Certified correlations of the spin-1 XXZ chain with a field along z

Each site n ∈ ℤ has a spin Sₙ of length 1 (ħ = 1), and

H = Σₙ [SˣₙSˣₙ₊₁ + SʸₙSʸₙ₊₁ + 3 SᶻₙSᶻₙ₊₁ − Sᶻₙ].

Bound the mean of O = SᶻₙSᶻₙ₊₂, averaged over n, in every ground state, and then other correlations.

Bounds, including those on probabilities, are rounded outwards (lower ones down, upper ones up). Widths and probabilities come from the printed bounds.

The spectrum of O runs from −1 to 1. A matrix-product state of bond dimension χ = 32 has energy at most U = −3.1127 per site. A ground state of H is a trial state for H + tΣₙO, so if that operator's energy is at least L(t), then t⟨O⟩ ≥ L(t) − U.

For t = 0.5, that operator is the sum of the translates of

K = 0.3 (Sˣ₁Sˣ₂ + Sʸ₁Sʸ₂) + 0.4 (Sˣ₂Sˣ₃ + Sʸ₂Sʸ₃) + 0.3 (Sˣ₃Sˣ₄ + Sʸ₃Sʸ₄) + 0.5 Sᶻ₁Sᶻ₂ + 2 Sᶻ₂Sᶻ₃ + 0.5 Sᶻ₃Sᶻ₄ − 0.18 Sᶻ₁ − 0.32 Sᶻ₂ − 0.32 Sᶻ₃ − 0.18 Sᶻ₄ + 0.25 Sᶻ₁Sᶻ₃ + 0.25 Sᶻ₂Sᶻ₄.

The lowest sectors of K begin at −2.6722 for total Sᶻ = 0, −2.662 for 1 and −2.553 for 2. So ⟨O⟩ ≥ (−2.673 + 3.1127)/0.5 ≥ 0.879.

For t = −1, take

K = 0.34 (Sˣ₁Sˣ₂ + Sʸ₁Sʸ₂) + 0.32 (Sˣ₂Sˣ₃ + Sʸ₂Sʸ₃) + 0.34 (Sˣ₃Sˣ₄ + Sʸ₃Sʸ₄) − 0.34 Sᶻ₁Sᶻ₂ + 3.68 Sᶻ₂Sᶻ₃ − 0.34 Sᶻ₃Sᶻ₄ − 0.14 Sᶻ₁ − 0.36 Sᶻ₂ − 0.36 Sᶻ₃ − 0.14 Sᶻ₄ − 0.5 Sᶻ₁Sᶻ₃ − 0.5 Sᶻ₂Sᶻ₄.

The lowest sectors of K begin at −4.0823 for total Sᶻ = 0, −4.079 for 1 and −4.053 for 2. So ⟨O⟩ ≤ (−4.083 + 3.1127)/(−1) ≤ 0.971.

Averaged over translations, any state's density matrix on S₁…S₅ has equal marginals on its first and last four spins. Minimizing the energy over all such matrices, at round values of t picked with hindsight from the optimization below, gives:

t | L(t) | ⟨O⟩
−0.5 | −3.593 | ≤ 0.961
−0.2 | −3.3044 | ≤ 0.959
−0.1 | −3.2092 | ≤ 0.965
0.1 | −3.0202 | ≥ 0.925
0.2 | −2.9266 | ≥ 0.930
0.5 | −2.652 | ≥ 0.921

With t optimized for each side, and shown rounded, the interval closes as follows. Each row rests on separate certificates, which are not printed. Widths are fractions of the operator's spectral range.

cluster | L(0) | best t (lower, upper) | ⟨O⟩ | width | time
S₁S₂S₃ | −3.139 | 0.55, −1.8 | 0.872 to 0.982 | 5.5% | 0.1 s
S₁…S₄ | −3.125 | 0.42, −0.81 | 0.885 to 0.969 | 4.2% | 0.2 s
S₁…S₅ | −3.1144 | 0.21, −0.27 | 0.930 to 0.958 | 1.4% | 1 s

Without any U, S₁…S₅ allows −1 to 1; with U = −2.99999 (χ = 1), 0.765 to 1; with U = −3.1115 (χ = 2), 0.925 to 0.962.

The same method bounds other means. The last two columns, from the density matrix that gives L(0) and from the trial state, are uncertified.

operator | spectral range | proved on S₁…S₅ | width | at L(0) | trial state
SˣₙSˣₙ₊₁ + SʸₙSʸₙ₊₁ | 2.828 | −0.267 to −0.207 | 2.1% | −0.237 | −0.229
SᶻₙSᶻₙ₊₁ | 2 | −0.969 to −0.948 | 1.1% | −0.959 | −0.961
Sᶻₙ | 2 | −0.00029 to 0.00043 | 0.036% | 0.00000 | 0.00000
(Sᶻₙ)² | 1 | 0.966 to 0.980 | 1.4% | 0.973 | 0.975
SᶻₙSᶻₙ₊₂ | 2 | 0.930 to 0.958 | 1.4% | 0.945 | 0.948
SˣₙSˣₙ₊₂ + SʸₙSʸₙ₊₂ | 2.828 | 0.020 to 0.040 | 0.71% | 0.029 | 0.027
SᶻₙSᶻₙ₊₃ | 2 | −0.958 to −0.930 | 1.4% | −0.945 | −0.948
SˣₙSˣₙ₊₃ + SʸₙSʸₙ₊₃ | 2.828 | −0.042 to 0.016 | 2.1% | −0.010 | −0.006

These averages over n have consequences. The spin Sₙ has z component 0 with mean probability 2.0 to 3.4%. The signs of ⟨Sᶻₙ⟩ and ⟨SˣₙSˣₙ₊₃ + SʸₙSʸₙ₊₃⟩ stay open.